Three-spin clusters in a Heisenberg magnet on a graph of seven sites and eight bonds

Site i has spin sᵢ and spin vector Sᵢ (ħ = 1). Enclose the lowest eigenvalue E₀ of
  (a) H = 5S₁·S₂ + 6S₁·S₃ + 6S₂·S₄ + 6S₃·S₄ + 6S₃·S₅ + 2S₄·S₆ + 5S₅·S₆ + 6S₆·S₇, with all spins 1/2
  (b) H = 3S₁·S₂ + 2S₁·S₃ + S₂·S₄ + 2S₃·S₄ + 2S₃·S₅ + 2S₄·S₆ + 2S₅·S₆ + 3S₆·S₇, with all spins 1/2

Bounds are rounded outwards (lower ones down, upper ones up). Percentages come from the rounded numbers as printed.

(a) Giving each term its own lowest eigenvalue, E₀ ≥ −63/2. On the doublets of three spins ½, the swaps 2Sᵢ·Sⱼ + ½ act as reflections in mirrors 60° apart. So a cluster with couplings u, v, w has the levels −(u + v + w)/4 ± R/2, with R² = u² + v² + w² − uv − uw − vw, and a quartet at (u + v + w)/4. Split H into these parts:
  3S₁·S₂ + 3S₁·S₃ has R² = 9 + 9 − 9 = 9, minimum −3
  2S₁·S₂ + 2S₂·S₄ has R² = 4 + 4 − 4 = 4, minimum −2
  3S₁·S₃ + 3S₃·S₅ has R² = 9, minimum −3
  3S₂·S₄ + 3S₃·S₄ has R² = 9, minimum −3
  S₂·S₄ + S₄·S₆ has R² = 1 + 1 − 1 = 1, minimum −1
  3S₃·S₄ + 3S₃·S₅ has R² = 9, minimum −3
  S₄·S₆ + S₆·S₇ has R² = 1, minimum −1
  5S₅·S₆ + 5S₆·S₇ has R² = 25 + 25 − 25 = 25, minimum −5
The shared terms add up: 3 + 2 = 5 for S₁·S₂; 3 + 3 = 6 for S₁·S₃, S₃·S₅, S₃·S₄; 2 + 3 + 1 = 6 for S₂·S₄; 1 + 1 = 2 for S₄·S₆; 1 + 5 = 6 for S₆·S₇. So E₀ ≥ −21.

For an upper bound, take −2a + 2b + c − d, where a = (2,4)(3,5)(6,7), b = (1,2)(3,4)(6,7), c = (1,4)(2,5)(6,7), d = (1,3)(2,4)(5,6) are products of singlets (↑↓ − ↓↑)/√2, with the free spin up. Between two of them, Sᵢ·Sⱼ is −3/4 or 3/4 times the overlap if their bonds link i to j in an odd or even number of steps, and otherwise 0. So
  ⟨a|H|a⟩ = (3/4)(−6 − 6 − 6) = −27/2
  ⟨a|b⟩ = −1/4, ⟨a|H|b⟩ = (−3/16)(−5 − 6 − 6 − 6 − 6 − 6) = 105/16
  ⟨a|c⟩ = 1/4, ⟨a|H|c⟩ = (3/16)(5 + 6 − 6 − 6 − 6 − 6) = −39/16
  ⟨a|d⟩ = 1/4, ⟨a|H|d⟩ = (3/16)(−6 − 6 − 6 − 5 − 6) = −87/16
  ⟨b|H|b⟩ = (3/4)(−5 − 6 − 6) = −51/4
  ⟨b|c⟩ = −1/4, ⟨b|H|c⟩ = (−3/16)(−5 + 6 + 6 − 6 + 6 − 6) = −3/16
  ⟨b|d⟩ = −1/4, ⟨b|H|d⟩ = (−3/16)(−5 − 6 − 6 − 6 − 5 − 6) = 51/8
  ⟨c|H|c⟩ = (3/4)(−6) = −9/2
  ⟨c|d⟩ = −1/8, ⟨c|H|d⟩ = (−3/32)(5 − 6 − 6 + 6 + 6 − 2 − 5 − 6) = 3/4
  ⟨d|H|d⟩ = (3/4)(−6 − 6 − 5) = −51/4
and ⟨H⟩ = [4·(−27/2) − 8·(105/16) − 4·(−39/16) + 4·(−87/16) + 4·(−51/4) + 4·(−3/16) − 4·(51/8) − 9/2 − 2·(3/4) − 51/4]/[4 − 8·(−1/4) − 4·(1/4) + 4·(1/4) + 4 + 4·(−1/4) − 4·(−1/4) + 1 − 2·(−1/8) + 1] = −858/49 ≤ −17.5102.

Hence −21 ≤ E₀ ≤ −17.5102, a gap of 20% of the trial energy's depth below the spectrum's mean (at 0). Numerically (uncertified) E₀ ≈ −18.2603, so the lower bound has 79% of the slack.

(b) Term by term, E₀ ≥ −51/4. Split H into these parts:
  2S₁·S₂ + 2S₁·S₃ has R² = 4, minimum −2
  S₁·S₂ + S₂·S₄ has R² = 1, minimum −1
  (3/2)S₃·S₄ + (3/2)S₃·S₅ has R² = 9/4 + 9/4 − 9/4 = 9/4, minimum −3/2
  (1/2)S₃·S₄ + (1/2)S₄·S₆ has R² = 1/4 + 1/4 − 1/4 = 1/4, minimum −1/2
  (1/2)S₃·S₅ + (1/2)S₅·S₆ has R² = 1/4, minimum −1/2
  (3/2)S₄·S₆ + (3/2)S₆·S₇ has R² = 9/4, minimum −3/2
  (3/2)S₅·S₆ + (3/2)S₆·S₇ has R² = 9/4, minimum −3/2
Here 2 + 1 = 3 for S₁·S₂; 3/2 + 1/2 = 2 for S₃·S₄, S₃·S₅; 1/2 + 3/2 = 2 for S₄·S₆, S₅·S₆; 3/2 + 3/2 = 3 for S₆·S₇. So E₀ ≥ −17/2 = −8.5.

For an upper bound, take −2a + 2b − c + d, where a = (1,2)(3,4)(5,6), b = (1,2)(3,5)(6,7), c = (1,2)(3,7)(4,5), d = (1,3)(2,4)(6,7). So
  ⟨a|H|a⟩ = (3/4)(−3 − 2 − 2) = −21/4
  ⟨a|b⟩ = −1/4, ⟨a|H|b⟩ = (−3/16)(−3 − 2 − 2 − 2 − 2 − 3) = 21/8
  ⟨a|c⟩ = −1/4, ⟨a|H|c⟩ = (−3/16)(−3 − 2 + 2 + 2 − 2 + 3) = 0
  ⟨a|d⟩ = −1/4, ⟨a|H|d⟩ = (−3/16)(−3 − 2 − 1 − 2 − 2 − 3) = 39/16
  ⟨b|H|b⟩ = (3/4)(−3 − 2 − 3) = −6
  ⟨b|c⟩ = 1/4, ⟨b|H|c⟩ = (3/16)(−3 + 2 − 2 + 2 − 2 − 3) = −9/8
  ⟨b|d⟩ = 1/4, ⟨b|H|d⟩ = (3/16)(−3 − 2 − 1 − 2 − 2 − 3) = −39/16
  ⟨c|H|c⟩ = (3/4)(−3) = −9/4
  ⟨c|d⟩ = −1/8, ⟨c|H|d⟩ = (−3/32)(−3 − 2 − 1 − 2 + 2 − 2 + 2 − 3) = 27/32
  ⟨d|H|d⟩ = (3/4)(−2 − 1 − 3) = −9/2
and ⟨H⟩ = [4·(−21/4) − 8·(21/8) − 4·(39/16) + 4·(−6) − 4·(−9/8) + 4·(−39/16) − 9/4 − 2·(27/32) − 9/2]/[4 − 8·(−1/4) + 4·(−1/4) − 4·(−1/4) + 4 − 4·(1/4) + 4·(1/4) + 1 − 2·(−1/8) + 1] = −1431/196 ≤ −7.3010.

Hence −8.5 ≤ E₀ ≤ −7.3010, a gap of 16% of the trial energy's depth below the spectrum's mean (at 0). Numerically E₀ ≈ −7.4937, so the lower bound has 84% of the slack.